14 spin-½ bosons on Haldane's sphere at 2l = 6 with softened Coulomb repulsion, total spin 2

N = 14 spin-½ bosons share the 7 orbitals of one Landau level on a sphere, a finite shell with l = 3. That is one flux quantum below the value 2l = (1/2) N of the bosonic integer Hall ν = 2 state. With n_m the number of pairs of angular momentum 2l − m (spin triplets for even m, singlets otherwise), and Haldane's pseudopotentials V_m as coefficients,
H = 0.2968 n₀ + 0.2719 n₁ + 0.2546 n₂ + 0.2425 n₃ + 0.2344 n₄ + 0.2293 n₅ + 0.2269 n₆.
These are the rounded values for 1/√(r² + 9) (in units of e²/εℓ) in the n = 0 Landau level, with r the chord in magnetic lengths ℓ and radius √3. There is no neutralizing background. Bound the lowest energy E with total spin S = 2.

Bounds are rounded outwards (lower ones down, upper ones up), and the certificate's constant down. Gaps come from the printed numbers.

The 7 numbers n_m ≥ 0 sum to 91, of which S(S + 1)/2 + 3N(N − 2)/8 = 66 are triplets. Spread evenly over the pair states they give 24.194, the mean energy of all 630,630 states with S = S_z = 2. The best S = 2 vector in 89,514 occupation states (32 s) gives E ≤ 23.691. Gaps to the upper bound are given as shares of the 0.503 gained below that mean.

Minimizing ⟨H⟩ over mean n_m, under conditions that every state obeys, bounds E from below. The rank-k density multipole has the square G_k = 14 + 2 Σ R_k(m) n_m ≥ 0, where the 6j symbol in R_k(m) = 7(−1)^m{3 3 6−m; 3 3 k} makes it a polynomial in x = (6 − m)(7 − m)/24 − 1: R₁ = x, R₂ = (24 x² + x − 8)/15. The spin density gives G′_k = 42 + 2 (Σ_triplet − 3 Σ_singlet) R_k n_m ≥ 0.
With G₁ alone, the minimum 23.512 has n₁ = 22, n₂ = 66 and n₃ = 3, where R₁ ≈ 0.250, −0.167, −0.500 and G₁ = 0.
With G₁ and G₂ alone, the minimum 23.674 has n₀ = 971/77, n₁ = 25, n₂ = 405/11 and n₆ = 116/7, where R₂ ≈ 0.417, −0.417, −0.500, 1.000 and G₁ = G₂ = 0.
With G₁, …, G₃ alone, the minimum 23.679 has n₀ ≈ 14.41, n₁ = 25, n₂ ≈ 27.12, n₄ = 415/21 and n₆ = 33/7, where R₃ ≈ 0.167, −0.500, 0.167, 0.167, −1.000 and G₁ = G₂ = G₃ = 0.
Each row gives the bound, and the multipole that its minimum violates most (relative to its constant term), both from unrounded n_m.
conditions | E ≥ | gap | worst multipole | time
G_k, k ≤ 1 | 23.512 | 36% | G₂ = −71 | <1 ms
G_k, k ≤ 2 | 23.674 | 3.4% | G₃ = −28 | <1 ms
G_k, k ≤ 3 | 23.679 | 2.4% | G′₁ = −22 | <1 ms
all G_k, G′_k | 23.679 | 2.4% | all ≥ 0 | 1 ms
Onsager's choice, subtracting the potential's own multipole expansion, gives 23.675 (gap 3.2%).

A rounded certificate for the full linear program subtracts
0.02064 G₁ + 0.002377 G₂ + 0.000183 G₃ + 0.000001 G′₁ + 0.000051 (triplets − 66)
from H, leaving the constant −0.32148 and pair energies ≥ 0.26374. So E ≥ 91·0.26374 − 0.32148 ≥ 23.678. The best trial state's excess of 0.013 over that sits, by unrounded values, in G₂ (72%) and G₃ (26%), with the other 2% in smaller terms. The unrounded certificate, which isn't printed, proves the stronger 23.679.

In all, 23.679 ≤ E ≤ 23.691, with the lower bound from the unrounded certificate.

The mean n_m at each optimum, and the structure factor from all the unrounded n_m (uncertified):
m | x | spread evenly | linear program | best trial
0 | 0.75 | 30.64 | 15.26 | 18.07
1 | 0.25 | 13.10 | 21.33 | 16.72
2 | −0.17 | 21.21 | 30.97 | 29.16
3 | −0.50 | 8.33 | 3.67 | 6.59
4 | −0.75 | 11.79 | 11.90 | 15.01
5 | −0.92 | 3.57 | 0 | 1.69
6 | −1.00 | 2.36 | 7.86 | 3.76
G_k/14 for k = 1, …, 6, linear program: 0, 0, 0, 2.67, 1.27, 2.92.
Best trial: 0.00, 0.24, 1.10, 1.89, 1.87, 2.27.

The same conditions, spin by spin:
S | E ≥ | E ≤
0 | 23.679 | 23.693
1 | 23.679 | 23.690
2 | 23.679 | 23.691
3 | 23.679 | 23.690
4 | 23.679 | 23.693
5 | 23.679 | 23.694
6 | 23.680 | 23.698
7 | 23.683 | 23.695
No spin is excluded for the ground state. A Zeeman term −B S_z forces S = 7 when B > 0.015.